The monomer–dimer gas on the square lattice

The infinite square lattice has a site at each integer (r₁,r₂). Bonds join sites that differ by (1,0) or (0,1). Dimers cover bonds, no two sharing a site, with activity z = 1. Bound the pressure p = lim (ln Z)/N per site.

Bounds are rounded outwards (lower ones down, upper ones up). Gaps and percentages come from the printed numbers.

By Heilmann–Lieb the matching polynomial's roots are real, with squares x ≤ 4(4 − 1) = 12. So p is the mean of g(x) = ½ ln(1 + x), whose derivatives alternate in sign. By Godsil, ⟨xᵏ⟩ counts closed walks of length 2k on the tree of self-avoiding paths.

From any site, the paths of 1, 2, … steps number 4, 12, 36, 100, 284, and the closed walks of 2, 4, … steps 4, 4² + 4×3 = 28, 4³ + 2×4×12 + 4×3² + 36 = 232, then 2084 and 19624.
With one ring of 4 bonds per cell, the mean first departs from that on the tree of all non-reversing paths at k = 4: 2092 − 8×1 = 2084.

For k = 0, 1, …, the moments mₖ = ⟨xᵏ⟩ begin 1, 4, 28, 232, 2084, 19624, 190576, 1891376. The means of (12 − x)xᵏ begin 8, 20, 104, 700, 5384, 44912.

A Gauss, Radau or Lobatto rule replaces the spectrum by a few weighted nodes with the same moments up to order K, fixing none, one or both ends of x's range as nodes. The others are the roots of a polynomial that is orthogonal under the weight which vanishes at those ends. The rule integrates a Hermite interpolant of g, whose remainder has one sign, so rules with a node at 0 give lower bounds and the others upper bounds.
K = 1: Lobatto gives (2/3) g(0) + (1/3) g(12), so p ≥ 0.427.
   Gauss gives g(4), so p ≤ 0.805.
K = 2: Radau gives (3/7) g(0) + (4/7) g(7), so p ≥ 0.594.
   Radau gives (16/19) g(5/2) + (3/19) g(12) ≈ 0.5275 + 0.2025, so p ≤ 0.730.
K = 3: Lobatto gives (9/26) g(0) + (125/221) g(26/5) + (3/34) g(12) ≈ 0 + 0.516 + 0.113, so p ≥ 0.629.
   Gauss, from the roots of x² − 10x + 12, gives 0.6387 g(5 − √13) + 0.3613 g(5 + √13) ≈ 0.279 + 0.409, so p ≤ 0.688.
K = 4: Radau, from the roots of 9x² − 115x + 283, gives (75/283) g(0) + 0.4811 g(3.327) + 0.2539 g(9.450) ≈ 0 + 0.352 + 0.298, so p ≥ 0.650.
   Radau, from the roots of 27x² − 220x + 199, gives 0.5539 g((110 − 31√7)/27) + 0.3943 g((110 + 31√7)/27) + (75/1447) g(12) ≈ 0.1970 + 0.4127 + 0.0665, so p ≤ 0.677.
K = 5: Lobatto, from the roots of 199x² − 2180x + 4371, gives 0.2300 g(0) + 0.44399 g(2.6424) + 0.29431 g(8.3123) + 0.03170 g(12) ≈ 0 + 0.28696 + 0.32835 + 0.04065, so p ≥ 0.655.
   Gauss, from the roots of 75x³ − 1176x² + 4535x − 2612, gives 0.4515 g(0.6960) + 0.3601 g(5.024) + 0.18843 g(9.9603) ≈ 0.1193 + 0.3233 + 0.2256, so p ≤ 0.669.
K = 6: Radau, from the roots of 653x³ − 12049x² + 62612x − 79655, gives 0.18935 g(0) + 0.38267 g(1.888) + 0.28091 g(6.2875) + 0.14707 g(10.276) ≈ 0 + 0.20292 + 0.27897 + 0.17815, so p ≥ 0.6600.
   Radau, from the roots of 3016x³ − 41861x² + 138124x − 65017, gives 0.40476 g(0.56283) + 0.34796 g(4.2023) + 0.22785 g(9.1145) + 0.01943 g(12) ≈ 0.09036 + 0.28691 + 0.26362 + 0.02492, so p ≤ 0.6659.

Gaps are relative to the last row's midpoint, p ≈ 0.663, and some odd K are skipped.
K | p ≥ | p ≤ | gap/p
6 | 0.6600 | 0.6659 | 0.89%
7 | 0.6612 | 0.6641 | 0.44%
8 | 0.6621 | 0.6636 | 0.23%
10 | 0.66263 | 0.66299 | 0.054%
12 | 0.662755 | 0.662849 | 0.014%
14 | 0.662787 | 0.662813 | 0.0039%
16 | 0.6627957 | 0.6628026 | 0.0010%
These rules and 16 exact moments took 1 s. The Mayer series begins 2 − 7 + 116/3 − 521/2 ≈ −226.8, with growing terms. At K = 8, knowing only x ≤ 24 gives p ≤ 0.6639, and having no ceiling p ≤ 0.6641, which multiply the gap by 1.2 and 1.3.

The covered share of the sites is ρ = ⟨zx/(1 + zx)⟩. Its derivatives in x alternate too, and the rules without the top node are Padé approximants. These are the first few.
ρ ≤ 4z/(1 + 4z) = 0.8000
ρ ≥ 4z/(1 + 7z) = 0.5000
ρ ≤ (4z + 12z²)/(1 + 10z + 12z²) ≤ 0.6957
ρ ≥ (36z + 208z²)/(9 + 115z + 283z²) ≥ 0.5995
ρ ≤ (300z + 2604z² + 2612z³)/(75 + 1176z + 4535z² + 2612z³) ≤ 0.6569
K = 16 gives 0.638091 ≤ ρ ≤ 0.638159. The Bethe approximation, which ignores rings, gives p ≈ 0.6614, and that lies 0.21% of p below the lower bound. As z → ∞, the upper rule for ½⟨ln x⟩ puts the entropy of close-packed dimers at most 0.3359 per site, where the Brègman–Kahn–Lovász bound ln(4!)/8 is 0.3973.